Random isotopes in a harmonic Cairo pentagonal lattice: the zero-point energy

Atoms of mass 1 on the infinite Cairo pentagonal lattice have one displacement x each. An A site (1/3 of all) has 4 AB bonds, and a B site has 2 AB bonds and 1 BB bond. A bond costs ½K(x_i − x_j)², with K = 2 (AB) and 1 (BB). Independently, with probability 2/3, each A atom has its mass multiplied by 1/4.
Bound the quantum ground-state energy per atom, e, with ħ = 1.

Bounds and ranges, including those in percent, are rounded outwards (lower ends down, upper ends up). Gaps and other percentages come from the printed bounds.

Let ξ = 1 or 4 be the factor on an A atom's inverse mass, so that ξ_k = ⟨ξᵏ⟩ = 3, 11, 43, 171. With D the force-constant matrix in mass-weighted coordinates, e = ½ tr √D per atom. This is 1.1563846 to 1.1564246 if every ξ = 1, and 1.6129873 to 1.6130478 if every ξ = 4. It is jointly concave in the ξ's and, as a trace norm, jointly convex in their square roots. By Jensen's inequality, the uniform crystal with ξ = 3 gives e ≤ 1.489453, and that with ξ = 25/9 = ⟨√ξ⟩² gives e ≥ 1.459335. With Φ the force constants, D has the spectrum of D′ = √Φ M⁻¹ √Φ, which is linear in the ξ's. Raising one ξ lowers D′^(−1/2), and with it the slope of e in any other, so e is also concave in the probability. Two pure domains thus give e ≥ 1/3 × 1.1563846 + 2/3 × 1.6129873 ≥ 1.460786.

At most μ₀ = 1 mode per atom can have ω > 0. The moments μ_k = tr Dᵏ per atom are sums over closed walks on the atoms. Staying has the weight 8/m on A and 5/m on B, and stepping along a bond −K/m. Using one A atom j times brings a factor ξ_j:
μ₁ = 10/3 + (8/3)ξ₁ = 34/3
μ₂ = 52/3 + (32/3)ξ₁ + (64/3)ξ₂ = 284
μ₃ = 280/3 + 80ξ₁ + 128ξ₂ + (512/3)ξ₃ = 9080
μ₄ = 1552/3 + (1664/3)ξ₁ + 1024ξ₂ + (128/3)ξ₁² + (4096/3)ξ₃ + (4096/3)ξ₄ = 918032/3

Now 2e sums ω over the modes, and μ_k sums ω²ᵏ. By Hölder's inequality, e ≤ ½√(μ₀μ₁) ≤ 1.6833 and e ≥ ½√(μ₁³/μ₂) ≥ 1.1320. Polynomials that are nonnegative for ω ≥ 0 and have no odd power beyond ω, summed over the modes, do better:
(ω − 2)²(ω − 6)²(ω² + 16ω + 76) = ω⁶ − 92ω⁴ + 3760ω² − 12288ω + 10944 ≥ 0, so 24576e ≤ 10944μ₀ + 3760μ₁ − 92μ₂ + μ₃, or e ≤ 1.4856.
ω(ω − 3)²(ω − 6)²(11ω³ + 198ω² + 1251ω + 2916) = 11ω⁸ − 1026ω⁶ + 33291ω⁴ − 539460ω² + 944784ω ≥ 0, so 1889568e ≥ 539460μ₁ − 33291μ₂ + 1026μ₃ − 11μ₄, or e ≥ 1.3808.

Such polynomials with n double roots need the moments up to μ_2n, and the best roots are Gauss nodes. The moments are exact, from an expansion in the fluctuations of ξ with the listed number of terms.
n | μ_2n/μ_(2n−1) | terms | e ≥ | e ≤ | gap/upper bound | seconds from n − 1 to n
2 | 33.7 | 66 | 1.407 | 1.484 | 5.2% | 0.002
3 | 34.2 | 183 | 1.437 | 1.469 | 2.2% | 0.002
4 | 34.3 | 548 | 1.4485 | 1.4660 | 1.2% | 0.004
5 | 34.3 | 1384 | 1.4555 | 1.4627 | 0.49% | 0.006
6 | 34.4 | 3531 | 1.4568 | 1.4623 | 0.38% | 0.01
8 | 34.5 | 20707 | 1.45907 | 1.46138 | 0.16% | 0.05
10 | 34.5 | 117801 | 1.45999 | 1.46113 | 0.078% | 0.4
12 | 34.6 | 646276 | 1.46030 | 1.46103 | 0.050% | 3
14 | 34.6 | 3504053 | 1.460494 | 1.460980 | 0.033% | 19
The moments haven't caught up with the lower bound from uniform crystals, and 1.460786 ≤ e ≤ 1.460980.

The random mixture lies at most 0.014% above two pure domains. At other probabilities, with n = 13 or the domains for the lower bound:
probability | μ₁ | μ₂ | e ≥ | e ≤ | excess over domains
0.1 | 6.8 | 1268/15 | 1.202044 (domains) | 1.202236 | at most 0.016%
0.25 | 8 | 412/3 | 1.270535 (domains) | 1.270741 | at most 0.017%
0.5 | 10 | 676/3 | 1.384685 (domains) | 1.384898 | at most 0.016%
0.75 | 12 | 940/3 | 1.498836 (domains) | 1.499038 | at most 0.014%
0.9 | 13.2 | 5492/15 | 1.567327 (domains) | 1.567514 | at most 0.012%